# A lower bound on the energy of every unrestricted Hartree–Fock determinant with a given spin projection: 6 electrons in 5 orbitals of methanethiol with its H3–C–S–H6 dihedral at 60°

Methanethiol (CH₄S, SMILES CS), turned about its C–S bond so that the dihedral H3–C–S–H6 is 60° (from 61°). Bond lengths in Å: C–S 1.82; C–H5 1.09. We keep 6 electrons in 5 delocalized RHF/6-31G* orbitals, named by their main parts, and freeze the other 20. Filled in the mean field: 1 = σ(C–S) + σ(C–H5), 2 = σ(C–S) − σ(C–H5), 3 = p(S). Empty: 4 = σ*(C–S), 5 = σ*(C–H5).

H = Σ h_pq E_pq + ½ Σ (pq|rs) (E_pq E_rs − δ_qr E_ps), where E_pq = a†_p↑ a_q↑ + a†_p↓ a_q↓. It is defined by these rounded integrals, in units of 5 millihartree, with h_pq = h_qp and (pq|rs) = (qp|rs) = (rs|pq). Any others are zero.
h11 = −567, h22 = −510, h33 = −407, h44 = −410, h55 = −338, h12 = −22, h14 = −27, h15 = −33, h24 = −1, h25 = 21, h45 = −5
(11|11) = 115, (11|22) = 101, (11|33) = 62, (11|44) = 94, (11|55) = 104, (22|22) = 99, (22|33) = 61, (22|44) = 88, (22|55) = 99, (33|33) = 93, (33|44) = 73, (33|55) = 45, (44|44) = 100, (44|55) = 78, (55|55) = 127
(12|12) = 27, (13|13) = 2, (14|14) = 15, (15|15) = 16, (23|23) = 3, (24|24) = 14, (25|25) = 18, (34|34) = 4, (45|45) = 4
(11|12) = −4, (11|14) = 16, (11|15) = 10, (11|24) = 6, (11|25) = −3, (11|45) = 5, (22|12) = −4, (22|14) = 9, (22|15) = 4, (22|24) = 8, (22|25) = −5, (22|45) = −1, (33|12) = 16, (33|14) = −8, (33|15) = 4, (33|24) = −13, (33|25) = −3, (33|45) = −1, (44|12) = 13, (44|14) = 10, (44|15) = 13, (44|24) = 3, (44|25) = −12, (44|45) = −1, (55|12) = −25, (55|14) = 15, (55|15) = −1, (55|24) = 16, (55|25) = 3, (55|45) = 3
(12|14) = −3, (12|15) = 5, (12|24) = −7, (12|25) = −7, (12|45) = −2, (13|23) = 2, (13|34) = −2, (14|15) = 7, (14|24) = 11, (14|25) = −4, (14|45) = 2, (15|24) = 2, (15|25) = −14, (15|45) = 1, (23|34) = −3, (24|25) = −4, (24|45) = −2, (25|45) = 4

Proved bounds are rounded outwards, and the gaps between them come from the printed numbers. Means, estimates and other approximate numbers below are rounded one at a time, so a list of them can miss its exact total in the last digit, and one that shows as zero may just be small.

Let E be the lowest energy of any single determinant with three up and three down electrons, whose orbitals are real combinations of these and may differ between the spins. A self-consistent field calculation finds only a stationary point. The aim is to prove how far below it the global minimum can be.

## The energy as a quadratic polynomial

A determinant is described by a density matrix γ for each spin, which is symmetric, has γ² = γ, and has the number of electrons as its trace. The mean-field determinant |22200⟩ has the energy −1829. If δ↑ and δ↓ are the changes in γ from it, and δ is their sum, the energy changes by exactly
Σ_σ tr F_σ δ_σ + ½ Σ (pq|rs) δ_pq δ_rs − ½ Σ_σ Σ (pr|qs) δ_σpq δ_σrs.
Its Fock matrix F_σpq = h_pq + Σ (pq|rs)(γ↑ + γ↓)_rs − Σ (pr|qs) γ_σrs is
for both spins: F11 = −155, F22 = −117, F33 = −73, F44 = 67, F55 = 124, F24 = −1, F25 = −1, F45 = −2
The exchange term makes this polynomial non-convex. But we may add Σ_σ tr Λ_σ (γ_σ² − γ_σ) for any symmetric matrices Λ, as that is zero for every determinant. It adds tr Λ δ² to the quadratic part. If that makes it positive definite, completing the square gives a lower bound. We settle for the first such bound that comes within 2 millihartree of our upper bound, if one does.

## The natural multipliers

To cancel the linear terms among the filled orbitals and among the empty ones, take Λ = γ (μ − F) γ + (1 − γ)(F − μ)(1 − γ), where μ is free because the trace of δ_σ is zero. That leaves only the elements of F between filled and empty orbitals, which vanish at a stationary point. Choose μ to make the quadratic part as positive as possible:
for both spins, μ = −2: Λ11 = 153, Λ22 = 115, Λ33 = 71, Λ44 = 69, Λ55 = 126, Λ45 = −2

Two kinds of change are most likely to make the quadratic part negative, because they move the two spins oppositely and so cost no Coulomb energy. Let Δ = F_aa − F_ii, averaged over the spins that move. Rotating a filled orbital i towards an empty one a, with δ↑_ia = −δ↓_ia = x, gives 2x² (Δ − (ii|aa) − (ia|ia)). Moving occupation, with δ↑_aa = −δ↑_ii = −δ↓_aa = δ↓_ii = x, gives 2x² (Δ − ½ (ii|ii) − ½ (aa|aa) + (ia|ia)).

| i → a | Δ | bracket for rotating | bracket for moving occupation |
| --- | --- | --- | --- |
| 1 → 4 | 222 | 113 | 129.5 |
| 1 → 5 | 279 | 159 | 174 |
| 2 → 4 | 184 | 82 | 98.5 |
| 2 → 5 | 241 | 124 | 146 |
| 3 → 4 | 140 | 63 | 47.5 |
| 3 → 5 | 197 | 152 | 87 |

An exact Cholesky factorization shows that the quadratic part is positive definite on traceless δ↑ and δ↓. Its lowest eigenvalue, for tr δ↑² + tr δ↓² = 1, is about 20. Completing the square on the linear terms that remain puts the polynomial's minimum at most 0.03 below −1829, so E ≥ −1829.03.

Going downhill numerically from 40 random starts gets only about 0.027 below the mean field, so we keep the mean-field determinant.

## What correlation adds

Let E′ be the lowest energy of any state of 6 electrons.

H is small enough to diagonalize numerically, so we use the ground state and its energy to choose a short trial state, allowing up to six configurations and 20 determinants in all. For an upper bound, mix these configurations, where |↑↓202⟩ means a†_1↑ a†_2↓ a†_3↑ a†_3↓ a†_5↑ a†_5↓ acting on the vacuum, and so on:
φ1 = |22200⟩
φ2 = |↑↓202⟩ − |↓↑202⟩
φ3 = |20202⟩
φ4 = |↑↓220⟩ − |↓↑220⟩
φ5 = |20220⟩
φ6 = |02220⟩
The determinant |22200⟩ has the energy −2·567 − 2·510 − 2·407 + 115 + 99 + 93 + 4·101 + 4·62 + 4·61 − 2·27 − 2·2 − 2·3 = −1829. By the Slater–Condon rules, the lower triangle of ⟨φi|H + 1829|φj⟩ is
φ1: 0
φ2: 28, 806
φ3: 18, −64, 348
φ4: −22, 8, 0, 598
φ5: 14, 0, 4, 38, 243
φ6: 15, 0, 0, 38, 27, 313
Take ψ′ = 50 φ1 − 2 φ2 − 3 φ3 + 2 φ4 − 3 φ5 − 2 φ6. Then ⟨ψ′|H + 1829|ψ′⟩ = −11609 and ⟨ψ′|ψ′⟩ = 2538, so E′ ≤ −1829 − 11609/2538 ≤ −1833.57.

So no such determinant comes within 4.54 of the true energy.

## Result

So −1829.03 ≤ E ≤ −1829.00 is proved for this Hamiltonian. No such determinant is more than 0.03 below the mean-field one.

# The same method for 4 electrons in 5 orbitals of silylacetylene with its C1–C2 bond stretched to 2.05 Å

Silylacetylene (C₂H₄Si, SMILES C#C[SiH3], with its heavy atoms numbered from the left), with its C1–C2 bond stretched from 1.20 to 2.05 Å. Its heavy atoms lie along y. We keep 4 electrons in 5 localized RHF/def2-SVP orbitals, and freeze the other 26. Filled in the mean field: 1 = πx(C1–C2), 2 = πz(C1–C2). Empty: 3 = πx*(C1–C2), 4 = πz*(C1–C2), 5 = σ*(C1–C2).

H = Σ h_pq E_pq + ½ Σ (pq|rs) (E_pq E_rs − δ_qr E_ps), where E_pq = a†_p↑ a_q↑ + a†_p↓ a_q↓. It is defined by these rounded integrals, in units of 10 millihartree, with h_pq = h_qp and (pq|rs) = (qp|rs) = (rs|pq). Any others are zero.
h11 = −135, h22 = −135, h33 = −129, h44 = −129, h55 = −141, h13 = 7, h24 = 7
(11|11) = 37, (11|22) = 34, (11|33) = 39, (11|44) = 36, (11|55) = 42, (22|22) = 37, (22|33) = 36, (22|44) = 39, (22|55) = 42, (33|33) = 44, (33|44) = 41, (33|55) = 45, (44|44) = 44, (44|55) = 45, (55|55) = 60
(12|12) = 1, (13|13) = 15, (14|14) = 1, (15|15) = 2, (23|23) = 1, (24|24) = 15, (25|25) = 2, (34|34) = 2, (35|35) = 3, (45|45) = 3
(11|13) = −3, (11|24) = −2, (22|13) = −2, (22|24) = −3, (33|13) = 2, (33|24) = 2, (44|13) = 2, (44|24) = 2, (55|13) = −4, (55|24) = −4
(12|34) = 1, (13|24) = 13, (14|23) = 1

Let E be the lowest energy of any single determinant with two up and two down electrons, whose orbitals are real combinations of these and may differ between the spins.

## The energy as a quadratic polynomial

The mean-field determinant |22000⟩ has the energy −332.
Its Fock matrix F_σpq = h_pq + Σ (pq|rs)(γ↑ + γ↓)_rs − Σ (pr|qs) γ_σrs is
for both spins: F11 = −31, F22 = −31, F33 = 5, F44 = 5, F55 = 23

## The natural multipliers

Choose μ to make the quadratic part as positive as possible:
for both spins, μ = −11: Λ11 = 20, Λ22 = 20, Λ33 = 16, Λ44 = 16, Λ55 = 34

| i → a | Δ | bracket for rotating | bracket for moving occupation |
| --- | --- | --- | --- |
| 1 → 3 | 36 | −18 | 10.5 |
| 1 → 4 | 36 | −1 | −3.5 |
| 1 → 5 | 54 | 10 | 7.5 |
| 2 → 3 | 36 | −1 | −3.5 |
| 2 → 4 | 36 | −18 | 10.5 |
| 2 → 5 | 54 | 10 | 7.5 |

Here the quadratic part isn't positive. Its lowest eigenvalue, for tr δ↑² + tr δ↓² = 1, is about −10. For example, with the nonzero elements
δ↑13 = 1, δ↑24 = 1, δ↓13 = −1, δ↓24 = −1
it is −80. Either there is a lower determinant, or these multipliers are too weak to show that there isn't.

## A lower determinant

Going downhill numerically from 40 random starts, and keeping the lowest result, leads to these orbitals, as unnormalized combinations of orbitals 1 to 5:
for spin up: (1, 0, 0.64, 0, 0) and (0, 1, 0, 0.64, 0)
for spin down: (1, 0, −0.61, 0, 0) and (0, 1, 0, −0.61, 0)
Its occupations are about (1.44, 1.44, 0.56, 0.56, 0.00), and its mean of S² is about 1.62. Evaluating its energy exactly gives E ≤ −343.12, which is about 11.12 below the mean field.

Its Fock matrix, which the working uses unrounded, has these elements, apart from any that round to zero:
for spin up: F11 = −19.7, F22 = −19.7, F33 = 0.2, F44 = 0.2, F55 = 25.6, F13 = −21.3, F24 = −21.3
for spin down: F11 = −25.5, F22 = −25.5, F33 = 4.3, F44 = 4.3, F55 = 25.7, F13 = 29.1, F24 = 29.1

With the same rule for Λ about this determinant, the best choice is μ = −10 for spin up and μ = −11 for spin down.

The quadratic part's lowest eigenvalue is then about −1.5, which isn't enough.

## Using the limits on the occupations

So far nothing says directly that each occupation lies between 0 and 1. The term (pp|pp) δ↑_pp δ↓_pp can then be negative even for a filled or an empty orbital, by taking one spin's occupation outside that range. But γ↑_pp γ↓_pp and (1 − γ↑_pp)(1 − γ↓_pp) are nonnegative, so we may subtract multiples of them, which cancels part of that term. Tuning for the most positive quadratic part, with a penalty on large multiples, finds no product of occupations worth subtracting here.

## Tuning all the multipliers

Large enough multipliers always make the quadratic part positive, but they leave a linear term, and completing the square then costs something. Tuning all the multipliers numerically for the best bound, with a safety margin so that the quadratic part stays positive when they are rounded, gives
for spin up: Λ11 = 34.2, Λ22 = 34.2, Λ33 = 25, Λ44 = 25, Λ55 = 35.3, Λ13 = 0.5, Λ24 = 0.5
for spin down: Λ11 = 27.3, Λ22 = 27.3, Λ33 = 27.8, Λ44 = 27.8, Λ55 = 37.1, Λ13 = −0.4, Λ24 = −0.4
with no products of occupations subtracted.

An exact Cholesky factorization shows that the quadratic part is positive definite on traceless δ↑ and δ↓. Its lowest eigenvalue, for tr δ↑² + tr δ↓² = 1, is about 0.15. Completing the square on the linear terms that remain puts the polynomial's minimum at most 1.7 below −343.12, so E ≥ −344.82.

That leaves room for a lower determinant, so we try 260 more random starts, but they do no better than the first 40.

## What correlation adds

Let E′ be the lowest energy of any state of 4 electrons.

H is small enough to diagonalize numerically, so we use the ground state and its energy to choose a short trial state, allowing up to six configurations and 20 determinants in all. For an upper bound, mix these configurations, where |↑2↓00⟩ means a†_1↑ a†_2↑ a†_2↓ a†_3↓ acting on the vacuum, and so on:
φ1 = |22000⟩
φ2 = |20020⟩ + |02200⟩
φ3 = |00220⟩
φ4 = |↑↑↓↓0⟩ + |↑↓↑↓0⟩ − 2|↑↓↓↑0⟩ − 2|↓↑↑↓0⟩ + |↓↑↓↑0⟩ + |↓↓↑↑0⟩
φ5 = |2↑0↓0⟩ − |2↓0↑0⟩ + |↑2↓00⟩ − |↓2↑00⟩
The determinant |22000⟩ has the energy −2·135 − 2·135 + 37 + 37 + 4·34 − 2·1 = −332. By the Slater–Condon rules, the lower triangle of ⟨φi|H + 332|φj⟩ is
φ1: 0
φ2: 30, 54
φ3: 0, 30, 64
φ4: −78, −144, −78, 522
φ5: 0, 20, 0, −48, 208
Take ψ′ = 100 φ1 − 31 φ2 + 19 φ3 + 7 φ4 + 4 φ5. Then ⟨ψ′|H + 332|ψ′⟩ = −192536 and ⟨ψ′|ψ′⟩ = 12935, so E′ ≤ −332 − 192536/12935 ≤ −346.88.

So no such determinant comes within 2.06 of the true energy.

## Result

So −344.82 ≤ E ≤ −343.12 is proved for this Hamiltonian. No such determinant is more than 1.70 below the one that was found.

# The same method for two C–C π bonds and one empty orbital of silylacetylene with its C1–C2 bond stretched to 2.45 Å

Silylacetylene (C₂H₄Si, SMILES C#C[SiH3], with its heavy atoms numbered from the left), with its C1–C2 bond stretched from 1.20 to 2.45 Å. Its heavy atoms lie along y. We keep 4 electrons in 5 localized RHF/def2-SVP orbitals, and freeze the other 26. Filled in the mean field: 1 = πx(C1–C2), 2 = πz(C1–C2). Empty: 3 = πx*(C1–C2), 4 = πz*(C1–C2), 5 = py(C2).

H = Σ h_pq E_pq + ½ Σ (pq|rs) (E_pq E_rs − δ_qr E_ps), where E_pq = a†_p↑ a_q↑ + a†_p↓ a_q↓. It is defined by these rounded integrals, in units of 10 millihartree, with h_pq = h_qp and (pq|rs) = (qp|rs) = (rs|pq). Any others are zero.
h11 = −134, h22 = −134, h33 = −114, h44 = −114, h55 = −151, h13 = 18, h24 = 18
(11|11) = 38, (11|22) = 35, (11|33) = 33, (11|44) = 31, (11|55) = 43, (22|22) = 38, (22|33) = 31, (22|44) = 33, (22|55) = 43, (33|33) = 46, (33|44) = 42, (33|55) = 35, (44|44) = 46, (44|55) = 35, (55|55) = 64
(12|12) = 2, (13|13) = 13, (14|14) = 1, (15|15) = 2, (23|23) = 1, (24|24) = 13, (25|25) = 2, (34|34) = 2, (35|35) = 2, (45|45) = 2
(11|13) = −7, (11|24) = −6, (22|13) = −6, (22|24) = −7, (33|13) = 8, (33|24) = 6, (44|13) = 6, (44|24) = 8, (55|13) = −11, (55|24) = −11
(12|14) = −1, (12|23) = −1, (12|34) = 1, (13|24) = 11, (14|23) = 1, (14|34) = 1, (15|35) = −1, (23|34) = 1, (25|45) = −1

Let E be the lowest energy of any single determinant with two up and two down electrons, whose orbitals are real combinations of these and may differ between the spins.

## The energy as a quadratic polynomial

The mean-field determinant |22000⟩ has the energy −324.
Its Fock matrix F_σpq = h_pq + Σ (pq|rs)(γ↑ + γ↓)_rs − Σ (pr|qs) γ_σrs is
for both spins: F11 = −28, F22 = −28, F33 = 0, F44 = 0, F55 = 17

## The natural multipliers

Choose μ to make the quadratic part as positive as possible:
for both spins, μ = −20: Λ11 = 8, Λ22 = 8, Λ33 = 20, Λ44 = 20, Λ55 = 37

| i → a | Δ | bracket for rotating | bracket for moving occupation |
| --- | --- | --- | --- |
| 1 → 3 | 28 | −18 | −1 |
| 1 → 4 | 28 | −4 | −13 |
| 1 → 5 | 45 | 0 | −4 |
| 2 → 3 | 28 | −4 | −13 |
| 2 → 4 | 28 | −18 | −1 |
| 2 → 5 | 45 | 0 | −4 |

Here the quadratic part isn't positive. Its lowest eigenvalue, for tr δ↑² + tr δ↓² = 1, is about −15. For example, with the nonzero elements
δ↑12 = 1, δ↓12 = −1
it is −42. Either there is a lower determinant, or these multipliers are too weak to show that there isn't.

## A lower determinant

Going downhill numerically from 40 random starts, and keeping the lowest result, leads to these orbitals, as unnormalized combinations of orbitals 1 to 5:
for spin up: (1, 0, 0.53, 0.81, −0.27) and (0, 1, 0.81, 0.53, 0.27)
for spin down: (1, 0, −0.39, −0.02, 0.25) and (0, 1, −0.02, −0.39, −0.25)
Its occupations are about (1.41, 1.41, 0.48, 0.48, 0.22), and its mean of S² is about 1.33. Evaluating its energy exactly gives E ≤ −336.01, which is about 12.01 below the mean field.

Its Fock matrix, which the working uses unrounded, has these elements, apart from any that round to zero:
for spin up: F11 = −12.4, F22 = −12.4, F33 = −7, F44 = −7, F55 = 15.7, F12 = 8.5, F13 = −9.9, F14 = −16.9, F15 = 10.6, F23 = −16.9, F24 = −9.9, F25 = −10.6, F34 = −12.8, F35 = −4.9, F45 = 4.9
for spin down: F11 = −25.9, F22 = −25.9, F33 = 8.7, F44 = 8.7, F55 = 15.1, F12 = −3.3, F13 = 15.5, F14 = 3.7, F15 = −9.9, F23 = 3.7, F24 = 15.5, F25 = 9.9, F34 = 1.4, F35 = 5.1, F45 = −5.1

With the same rule for Λ about this determinant, the best choice is μ = −12 for spin up and μ = −14 for spin down.

The quadratic part's lowest eigenvalue is then about −8.2, which isn't enough.

## Using the limits on the occupations

Tuning for the most positive quadratic part, with a penalty on large multiples, and then rounding, subtract
26 γ↑33 γ↓33 + 26 γ↑44 γ↓44

With the same rule for Λ about this determinant, the best choice is μ = −12 for spin up and μ = −13 for spin down.

The quadratic part's lowest eigenvalue is then about −7.2, which isn't enough.

## Tuning all the multipliers

Tuning all the multipliers numerically for the best bound, with a safety margin so that the quadratic part stays positive when they are rounded, gives
for spin up: Λ11 = 23.1, Λ22 = 23.1, Λ33 = 36, Λ44 = 36, Λ55 = 29.2, Λ12 = 0.4, Λ14 = 0.2, Λ15 = −0.2, Λ23 = 0.2, Λ25 = 0.2, Λ34 = −0.2
for spin down: Λ11 = 26.1, Λ22 = 26.1, Λ33 = 32, Λ44 = 32, Λ55 = 28.3, Λ13 = 1.8, Λ15 = 0.1, Λ24 = 1.8, Λ25 = −0.1, Λ34 = −0.1, Λ35 = −0.1, Λ45 = 0.1
and, in place of any earlier ones, the nonnegative products to subtract are 2.9 γ↑55 γ↓55.

An exact Cholesky factorization shows that the quadratic part is positive definite on traceless δ↑ and δ↓. Its lowest eigenvalue, for tr δ↑² + tr δ↓² = 1, is about 0.062. Completing the square on the linear terms that remain puts the polynomial's minimum at most 7.31 below −336.01, so E ≥ −343.32.

That leaves room for a lower determinant, so we try 260 more random starts, but they do no better than the first 40.

## Result

So −343.32 ≤ E ≤ −336.01 is proved for this Hamiltonian. No such determinant is more than 7.31 below the one that was found.